The mixture A₅B₄C₄ in a one-dimensional trap, with contact forces

Five bosons A of mass 3, four bosons B of mass 6 and four bosons C of mass 1 move in ℝ, each with p²/2m + ½mx² (ħ = ω = 1). A pair at distance r has V = 0.5δ(r) for AA, V = 0.5δ(r) for AB, V = 0.25δ(r) for AC, V = 0.25δ(r) for BB, V = −0.75δ(r) for BC and V = 0.25δ(r) for CC. E is the ground-state energy.

Bounds, including those on the pairs' levels, are rounded outwards (lower ones down, upper ones up). The gap and percentages come from the printed numbers.

The total mass is 15 + 24 + 4 = 43. Post's identity makes H − 1/2 a sum of pair terms ½wp² + ½kr² + V, with k = mm′/43 and w = (m + m′)²/(43mm′). For gδ(r) the lowest level is η√(wk), where 2Γ(¾ − η/2)/Γ(¼ − η/2) = −γ and γ = g/(w³k)^¼.
pair | number | k | w | √(wk) | γ | η | level ≥
AA | 10 | 9/43 | 4/43 | 0.1395 | 4.389 | 1.2718 | 0.1774
AB | 20 | 18/43 | 9/86 | 0.2093 | 3.378 | 1.2166 | 0.2546
AC | 20 | 3/43 | 16/129 | 0.09302 | 2.3274 | 1.1247 | 0.1046
BB | 6 | 36/43 | 4/43 | 0.2790698 | 1.551629 | 1.0133663 | 0.2827
BC | 16 | 6/43 | 49/258 | 0.16279 | −4.2653855 | −9.08309 | −1.4787
CC | 6 | 1/43 | 4/43 | 0.04651 | 3.801 | 1.2425 | 0.0577
So E ≥ 0.5 + 10 × 0.1774 + 20 × 0.2546 + 20 × 0.1046 + 6 × 0.2827 − 16 × 1.4787 + 6 × 0.0577 = −12.1588.

The internal kinetic energy of A₅, B₄ and C₄ can be reshared, since any normalized mix of pᵢ − P/N, pⱼ − P′/N′ and two species' relative momentum is conjugate to r, with P and P′ their total momenta. A share s from N bosons of total mass M gives like pairs w = 4s/M, and n unlike pairs √w = Σ√(s(N − 1)²/Mn) + √((M + M′)²/43MM′n). A gives 0.348 (was 15/43) to AA, 0.545 (was 24/43) to AB and 0.107 (was 4/43) to AC; B gives 0.067 (was 15/43) to AB, 0.12 (was 24/43) to BB and 0.813 (was 4/43) to BC; C gives 0.016 (was 15/43) to AC, 0.977 (was 24/43) to BC and 0.007 (was 4/43) to CC (0.29 s to optimize).
pair | w, rounded down | √(wk) | γ | η | level ≥
AA | 0.348 × 4/15 ≥ 0.092800 | 0.13937 | 4.3966 | 1.27214 | 0.1772
AB | [√(0.545 × 4/75) + √(0.067 × 3/160) + √(169/34400)]² ≥ 0.076189 | 0.178586 | 4.28647 | 1.267166 | 0.2262
AC | [√(0.107 × 4/75) + √(0.016 × 9/80) + √(361/51600)]² ≥ 0.040647 | 0.05325 | 5.3735 | 1.3087 | 0.0696
BB | 0.12 × 1/6 ≥ 0.020000 | 0.1294 | 4.914 | 1.2930 | 0.1673
BC | [√(0.813 × 3/128) + √(0.977 × 9/64) + √(49/4128)]² ≥ 0.38149 | 0.23072 | −2.528007 | −3.15771 | −0.7286
CC | 0.007 × 1 ≥ 0.0070000 | 0.01276 | 26.45 | 1.4580 | 0.0186
Now E ≥ 0.5 + 10 × 0.1772 + 20 × 0.2262 + 20 × 0.0696 + 6 × 0.1673 − 16 × 0.7286 + 6 × 0.0186 = −2.3542.

From above take exp(−½Σar²), with a = 0.096 for AA, 0.11 for AB, −0.0006 for AC, 0.92 for BB, 0.88 for BC and −0.015 for CC. A pair has ⟨r²⟩ = (1/2)R and ⟨δ⟩ = 1/√(πR), where R is its resistance in a network of conductances a. Modes within A have stiffness 5 × 0.096 + 4 × 0.11 − 4 × 0.0006 = 0.9176, within B have stiffness 5 × 0.11 + 4 × 0.92 + 4 × 0.88 = 7.75 and within C have stiffness −5 × 0.0006 + 4 × 0.88 − 4 × 0.015 = 3.457. Energies are rounded up.
pair | R | (1/4)a(1/m + 1/m′) | (1/4)kR | ⟨V⟩ | all such pairs
AA | 2/0.9176 ≈ 2.180 | 0.0160 | 0.1141 | 0.1911 | 3.2120
AB | (4/5)/0.9176 + (3/4)/7.75 + 1/2.188 ≈ 1.42565 | 0.0138 | 0.1492 | 0.2363 | 7.9860
AC | (4/5)/0.9176 + (3/4)/3.457 + 1/1.891 ≈ 1.618 | −0.0002 | 0.0283 | 0.1109 | 2.7800
BB | 2/7.75 ≈ 0.2581 | 0.0767 | 0.0541 | 0.2777 | 2.4510
BC | (3/4)/7.75 + (3/4)/3.457 + 1/14.07 ≈ 0.3848 | 0.2567 | 0.0135 | −0.6821 | −6.5904
CC | 2/3.457 ≈ 0.5785 | −0.0075 | 0.0034 | 0.1855 | 1.0884
With the centre of mass, E ≤ 11.4270.

So −2.3542 ≤ E ≤ 11.4270. The gap 13.7812 is 61% of the trial state's Σ|⟨V⟩| = 22.5, and resharing closed 42% of Post's. Gaussians of the unrounded widths overshoot the reshared levels by totals of 1.3864 for AA, 3.4532 for AB, 1.5176 for AC, 1.1033 for BB, 4.9255 for BC and 1.0400 for CC, leaving 0.3552 for the trial state's extra kinetic energy and rounding. Whether E is above the free 6.5 stays open.

Changing only AB gives:
V for AB | A's share to AB | Post | reshared | upper
−0.5δ(r) | 0.96 | −41.051 | −25.967 | −1.521
0.25δ(r) | 0.442 | −12.911 | −2.899 | 8.933
δ(r) | 0.619 | −11.625 | −1.939 | 15.728